Sums of squares for a spin-½ chain with XX, XZ, ZX and X terms

Each site n ∈ ℤ has a spin ½, with Pauli matrices Xₙ, Yₙ, Zₙ, and

H = Σₙ [XₙXₙ₊₁ − 1.5 (XₙZₙ₊₁ + ZₙXₙ₊₁) + 0.5 Xₙ].

Bound the ground-state energy per site, e, by writing H as a constant plus squares.

Bounds are rounded outwards (lower ones down, upper ones up). Gaps come from the printed numbers.

Term by term, e ≥ −4.5. Anticommuting terms do better, with a term shared among its translates where that helps: (−0.75X₁Z₂ − 0.75X₂Z₃)² = 1.125 and (X₁X₂ − 0.75Z₁X₂ − 0.75Z₂X₃)² = 2.125, which leaves 0.5X₁, so e ≥ −0.5 − √1.125 − √2.125 ≥ −3.019.

A square A†A has a nonnegative mean, and a Pauli string's lies in [−1, 1]. Write ≃ for equality once summed over translates.
A = 3 − 2X₁Z₂ − 2X₂Z₃ has A†A = 17 − 12X₁Z₂ − 12X₂Z₃ ≃ 17 − 24X₁Z₂.
B = 4 + 3iY₁ + X₂ + 4X₁X₂ − 3Z₂X₃ has B†B = 51 + 8X₁ + 8X₂ + 32X₁X₂ − 24Z₁X₂ − 24Z₂X₃ ≃ 51 + 16X₁ + 32X₁X₂ − 48Z₁X₂.
The summand of H is then ≃ 0.0625 A†A + 0.03125 B†B − 2.65625, so e ≥ −2.65625.

A better choice:
C = 8 + Z₂ − 5X₁Z₂ + 3X₂X₃ − 5X₂Z₃ + X₂Z₃X₄ has C†C = 125 − 10X₁ + 16Z₂ − 10X₄ − 80X₁Z₂ + 48X₂X₃ − 80X₂Z₃ + 16X₂Z₃X₄ ≃ 125 − 20X₁ + 16Z₁ + 48X₁X₂ − 160X₁Z₂ + 16X₁Z₂X₃.
D = 1 + 5X₁ + 2X₂ + X₁X₂ + 3iY₁X₂ − 3X₁Z₂X₃ has D†D = 49 + 14X₁ − 6Z₁ + 14X₂ + 22X₁X₂ − 30Z₁X₂ − 30Z₂X₃ − 6X₁Z₂X₃ ≃ 49 + 28X₁ − 6Z₁ + 22X₁X₂ − 60Z₁X₂ − 6X₁Z₂X₃.
The summand of H is then ≃ 0.009375 C†C + 0.025 D†D − 2.396875 − 0.0125 X₁, so e ≥ −2.396875 − 0.0125 = −2.409375.

Matrix-product states of bond dimension χ give e ≤ −2.251 (χ = 2) and −2.255 (χ = 4 to 32). From its unrounded means, the best has ⟨C†C⟩ = 7.7 and ⟨D†D⟩ = 2.7. With their weights these contribute 0.072 + 0.068 = 0.140 to its excess of about 0.154 over −2.409375, and the leftover strings the rest. The best product state found has −2.103, which puts the correlation energy at about 0.152. Gaps to −2.255 below are fractions of that.

A semidefinite program finds the best squares built from all strings, of limited length, in a window of sites, with leftover terms of H bounded by their size:

most factors | most sites spanned | window | strings | e ≥ | gap | time
1 | 1 | 4 | 13 | −3.182 | 610% | 0.02 s
1 | 1 | 12 | 37 | −3.182 | 610% | 0.03 s
2 | 2 | 4 | 40 | −2.382 | 84% | 0.03 s
2 | 2 | 10 | 112 | −2.305 | 33% | 0.4 s
2 | 3 | 6 | 100 | −2.303 | 32% | 0.3 s
3 | 3 | 4 | 112 | −2.382 | 84% | 0.2 s
3 | 3 | 6 | 208 | −2.295 | 26% | 2 s
2 | 3 | 10 | 184 | −2.287 | 21% | 3 s

So −2.287 ≤ e ≤ −2.255. The lower bound comes from the row (2, 3, 10), by a separate certificate that is not printed. The row (2, 3, 6) falls from −2.303 to −2.309 when the squares may not use Yₙ anywhere, −2.307 without XₙXₙ₊₁, −2.307 without Xₙ, −2.307 without Zₙ, −2.306 without ZₙZₙ₊₁, −2.306 without ZₙXₙ₊₁, −2.306 without XₙZₙ₊₁ and −2.305 without the identity. Other strings, which it uses no more than these, were not tested.

uncertified mean | best row's optimum | trial state
XₙXₙ₊₁ | −0.444 | −0.463
XₙZₙ₊₁ | 0.593 | 0.576
ZₙXₙ₊₁ | 0.593 | 0.576
Xₙ | −0.129 | −0.128
Zₙ | −0.174 | −0.172
XₙZₙ₊₁Xₙ₊₂ | −0.177 | −0.172